Ground-state positivity for the transverse-field Ising model on a graph of five sites and six bonds

Each site has a spin ½ with Pauli matrices X, Y, Z, and a string is a product of these. Without a trial state, bound ⟨O⟩ from below in every ground state, for
  (a) H = −3Z₁Z₂ − 2Z₁Z₃ − 2Z₂Z₃ − 2Z₂Z₄ − 2Z₃Z₄ − 4Z₃Z₅ − 2X₁ − X₂ − X₃ − 2X₄ − 2X₅
    O = X₁
  (b) H = −2Z₁Z₂ − 2Z₁Z₃ − 2Z₂Z₃ − 2Z₂Z₄ − 2Z₃Z₄ − Z₃Z₅ − 5X₁ − 5X₂ − 2X₃ − 5X₄ − 2X₅
    O = X₄
  (c) H = −Z₁Z₂ − Z₁Z₃ − Z₂Z₃ − Z₂Z₄ − Z₃Z₄ − Z₃Z₅ − 3X₁ − 3X₂ − 3X₃ − 3X₄ − 3X₅
    O = X₁
  (d) H = −3Z₁Z₂ − 3Z₁Z₃ − 3Z₂Z₃ − 3Z₂Z₄ − 3Z₃Z₄ − 3Z₃Z₅ − 2X₁ − 2X₂ − 2X₃ − 2X₄ − 2X₅
    O = X₅

Lower bounds are rounded down. Percentages come from the rounded numbers as printed.

(a) No operator A can lower a ground state's energy E₀, so ⟨A†[H, A]⟩ = ⟨A†(H − E₀)A⟩ ≥ 0. Write Re for the Hermitian part. Take
  A₁ = Y₁ + 3iZ₁
    [H, A₁] = 6iX₁Z₂ + 4iX₁Z₃ − 4iZ₁ − 12Y₁
    Re(A₁†[H, A₁]) = −24 + 6Z₁Z₂ + 4Z₁Z₃ + 40X₁
Let W = Re(A₁†[H, A₁]), and compare it with O term by term:
operator | coefficient in W | in 40·O
X₁ | 40 | 40
Z₁Z₂ | 6 | 0
Z₁Z₃ | 4 | 0
1 | −24 | 0
So 40·O = W + 24 − 6Z₁Z₂ − 4Z₁Z₃. As ⟨W⟩ ≥ 0 and no string's mean exceeds 1 in size, ⟨O⟩ ≥ (24 − 6 − 4)/40 = 0.35.

Numerically (uncertified) the mean is 0.387, of which the bound proves 90%.

(b) Squares have nonnegative means in any state. A commutator with H has mean 0 in any eigenstate. Take
  A₁ = 8Z₄ − 7iY₄ + Z₃
    [H, A₁] = 28Z₂X₄ + 28Z₃X₄ − 70Z₄ + 4iY₃ + 80iY₄
    Re(A₁†[H, A₁]) = −1120 + 28Z₂Z₃X₄ + 196Z₂Z₄ + 126Z₃Z₄ + 4X₃ + 1158X₄ − 28Y₃Y₄
  A₂ = 6X₄ − 7Z₂Z₄ + 8iZ₂Y₄ + 2iZ₃Y₄
    A₂†A₂ = 153 − 96Z₂Z₄ − 24Z₃Z₄ − 112X₄ − 28Z₂Z₃X₄ + 32Z₂Z₃
  i[H, Z₃Y₄]/2 = −2Z₂Z₃X₄ − 2X₄ − 2Y₃Y₄ + 5Z₃Z₄, whose mean is 0
Let W = Re(A₁†[H, A₁]) + 2A₂†A₂ − 14(i[H, Z₃Y₄]/2):
operator | in W | in 962·O
X₄ | 1158 + 2·(−112) − 14·(−2) = 962 | 962
Z₂Z₃X₄ | 28 + 2·(−28) − 14·(−2) = 0 | 0
Z₂Z₄ | 196 + 2·(−96) = 4 | 0
Z₃Z₄ | 126 + 2·(−24) − 14·5 = 8 | 0
X₃ | 4 | 0
Y₃Y₄ | −28 − 14·(−2) = 0 | 0
Z₂Z₃ | 2·32 = 64 | 0
1 | −1120 + 2·153 = −814 | 0
So 962·O = W + 814 − 4Z₂Z₄ − 8Z₃Z₄ − 4X₃ − 64Z₂Z₃. Thus ⟨O⟩ ≥ (814 − 4 − 8 − 4 − 64)/962 = 367/481 ≥ 0.7629.

Numerically the mean is 0.896, of which the bound proves 85%.

(c) Take
  A₁ = 9Z₁ − 7iY₁
    [H, A₁] = 14X₁Z₂ + 14X₁Z₃ + 54iY₁ − 42Z₁
    Re(A₁†[H, A₁]) = −756 + 98Z₁Z₂ + 98Z₁Z₃ + 780X₁
  A₂ = 7 − 6X₁ − 2Z₁Z₂ − 2Z₁Z₃
    A₂² = 93 − 84X₁ − 28Z₁Z₂ − 28Z₁Z₃ + 8Z₂Z₃
Let W = 2Re(A₁†[H, A₁]) + 7A₂²:
operator | in W | in 972·O
X₁ | 2·780 + 7·(−84) = 972 | 972
Z₁Z₂ | 2·98 + 7·(−28) = 0 | 0
Z₁Z₃ | 2·98 + 7·(−28) = 0 | 0
Z₂Z₃ | 7·8 = 56 | 0
1 | 2·(−756) + 7·93 = −861 | 0
So 972·O = W + 861 − 56Z₂Z₃. Thus ⟨O⟩ ≥ (861 − 56)/972 = 805/972 ≥ 0.8281.

Numerically the mean is 0.958, of which the bound proves 86%.

(d) Take
  A₁ = 4Y₅ + 8iZ₅ + iZ₃X₅
    [H, A₁] = 24iZ₃X₅ − 26Y₅ − 4Y₃X₅ − 16iZ₅
    Re(A₁†[H, A₁]) = −208 + 70Z₃Z₅ + 4X₃ + 272X₅ − 32Y₃Y₅
  i[H, Z₃Y₅]/2 = −3X₅ − 2Y₃Y₅ + 2Z₃Z₅, whose mean is 0
Let W = Re(A₁†[H, A₁]) − 16(i[H, Z₃Y₅]/2):
operator | in W | in 320·O
X₅ | 272 − 16·(−3) = 320 | 320
Z₃Z₅ | 70 − 16·2 = 38 | 0
X₃ | 4 | 0
Y₃Y₅ | −32 − 16·(−2) = 0 | 0
1 | −208 | 0
So 320·O = W + 208 − 38Z₃Z₅ − 4X₃. Thus ⟨O⟩ ≥ (208 − 38 − 4)/320 = 83/160 ≥ 0.5187.

Numerically the mean is 0.580, of which the bound proves 89%.